Intermediate Hamiltonians for a charge screened by a Gaussian cloud

In the continuum in three dimensions, H = −½∇² + V(r) in atomic units, with V(r) = −erfc(0.02r)/r. Bound the lowest level E with ℓ = 2 and with ℓ = 3, by splitting off a solvable Coulomb Hamiltonian H₀ and projecting the rest on N functions. Errors, in brackets, are relative to the binding energy.

Bounds are rounded outwards (lower ones down, upper ones up), and the Sturmians' κ and Z in the safe direction. Errors come from the printed numbers.

Write H = H₀ + W with W > 0. By Cauchy–Schwarz, W ≥ Σ|i⟩(B⁻¹)ᵢⱼ⟨j| for any N functions, where Bᵢⱼ = ⟨i|1/W|j⟩. Bazley takes H₀'s lowest eigenstates, so the levels are bounded below by those of an N×N matrix, but capped at the first level of H₀ that is left out. Ritz's upper bound uses ⟨i|W|j⟩ in place of B⁻¹. Integrals and eigenvalues are enclosed in interval arithmetic, and errors are measured from the middle of a validated node count's interval. The tables give that matrix's lowest eigenvalue, the cap, and the resulting bounds.

For ℓ = 2, −0.0333613117 < E < −0.0333613115, and the next level is between −0.01013779 and −0.01013778. The base potential −1/r leaves W = 1/r − erfc(0.02r)/r. H₀'s levels begin −1/18, −1/32 and −0.02, and its first two reduced radial functions are r³e^(−r/3) and (1 − r/12)r³e^(−r/4). In the first, ⟨1/W⟩ ≈ 45.0576628, whose inverse 0.0221937832 replaces ⟨W⟩ ≈ 0.0221974. For N = 2, with normalized functions, B ≈ [[45.057663, −0.55168513], [−0.55168513, 47.312347]] and B⁻¹ ≈ [[0.022196952, 0.00025882733], [0.00025882733, 0.021139150]].
N | matrix's lowest | cap | lower | Ritz | lower, next level
1 | −0.033361772 | −1/32 | −0.03336178 (0.0014%) | −0.0333581 (0.0096%) | −0.0313 (209%)
2 | −0.033361485 | −0.02 | −0.03336149 (0.00053%) | −0.03336110 (0.00063%) | −0.0200 (97%)
3 | −0.0333613987 | −1/72 | −0.033361399 (0.00026%) | −0.033361243 (0.00021%) | −0.0139 (37%)
4 | −0.0333613715 | −1/98 | −0.033361372 (0.00018%) | −0.033361273 (0.00012%) | −0.010205 (0.66%)
6 | −0.0333613529 | −1/162 | −0.033361353 (0.00012%) | −0.033361289 (0.000068%) | −0.01013791 (0.0012%)

Bound Coulomb states are not complete, but the Sturmians Sₙ, which are r³ e^(−κr) times Laguerre polynomials orthonormal in the weight 1/r, are. With a base −Z/r, they make H₀ + ½κ² diagonal, with entries κ(n + 3) − Z for n = 0, 1, …. Projecting W on Sₙ/r then proves E ≥ −½κ² if that diagonal plus B⁻¹ is positive, and no omitted entry is negative. Any Z ≥ 1 keeps W positive, and Z is taken about as large as the omitted entries allow. The Ritz column uses its own κ, at which −½κ² is its result. For N = 1, κ = 0.2603 and Z = 1.03 give the entries −0.2491 and 0.0112, and B⁻¹ ≈ 0.249257 lifts the first to 0.00016. For N = 2, κ = 0.258352 and Z = 1.29 give the entries −0.514944, −0.256592 and 0.00176. Then B ≈ [[1.89359155, 0.321441851], [0.321441851, 1.76092024]], and the sum [[0.03004040, −0.09948253], [−0.09948253, 0.3294526]] has determinant 1.1×10⁻⁷.
N | κ | Z | lower | Sturmian Ritz | time
1 | 0.2603 | 1.03 | −0.03388 (1.6%) | −0.0295 (12%) | 60 ms
2 | 0.258352 | 1.29 | −0.033373 (0.035%) | −0.03302 (1.0%) | 0.1 s
3 | 0.2583096 | 1.54 | −0.03336193 (0.0019%) | −0.033338 (0.070%) | 0.3 s
4 | 0.258307296 | 1.8 | −0.033361330 (0.000055%) | −0.0333601 (0.0036%) | 0.4 s
From below, four Sturmians beat the best result with six bound states.

For ℓ = 3, −0.0097419552 < E < −0.0097419551, and the next level is between −0.0007217 and −0.0007216. With the base −1/r, H₀'s levels begin −1/32, −0.02 and −1/72, and its first two reduced radial functions are r⁴e^(−r/4) and (1 − r/20)r⁴e^(−r/5). In the first, ⟨1/W⟩ ≈ 46.45103, whose inverse 0.0215280 replaces ⟨W⟩ ≈ 0.0215485. For N = 2, with normalized functions, B ≈ [[46.451028907, −1.413625869], [−1.413625869, 51.044575046]] and B⁻¹ ≈ [[0.02154620755, 0.0005966995778], [0.0005966995778, 0.01960724541]].
N | matrix's lowest | cap | lower | Ritz | lower, next level
1 | −0.0097220 | −0.02 | −0.0200 (105%) | −0.009701 (0.42%) | −0.0200 (2670%)
2 | −0.0097418763 | −1/72 | −0.01389 (43%) | −0.00974109 (0.0089%) | −0.0139 (1830%)
3 | −0.0097419965 | −1/98 | −0.01021 (4.8%) | −0.00974169 (0.0027%) | −0.01021 (1310%)
4 | −0.0097419995 | −1/128 | −0.009742000 (0.00046%) | −0.00974182 (0.0014%) | −0.00782 (984%)
6 | −0.0097419911 | −0.005 | −0.009741992 (0.00038%) | −0.009741890 (0.00067%) | −0.00500 (593%)
The cap sets the lower bound on E at N = 1, 2 and 3.

With Sturmians, the entries are κ(n + 4) − Z. For N = 1, κ = 0.2 and Z = 1 give the entries −0.2 and 0, and B⁻¹ ≈ 0.377219 lifts the first to 0.18. For N = 2, κ = 0.167 and Z = 1 give the entries −0.332, −0.165 and 0.002. Then B ≈ [[2.256958, 0.6964923], [0.6964923, 2.293325]], and the sum [[0.156895, −0.148479], [−0.148479, 0.316142]] has determinant 0.028.
N | κ | Z | lower | Sturmian Ritz | time
1 | 0.2 | 1 | −0.0200 (105%) | none found | 40 ms
2 | 0.167 | 1 | −0.01395 (43%) | none found | 0.1 s
3 | 0.1429 | 1 | −0.01022 (4.9%) | −0.00867 (11%) | 0.3 s
4 | 0.13979 | 1.11 | −0.009771 (0.30%) | −0.00946 (2.9%) | 0.4 s
6 | 0.1395896 | 1.39 | −0.00974263 (0.0069%) | −0.009727 (0.15%) | 1.1 s
From below, these Sturmians don't beat the best result with six bound states.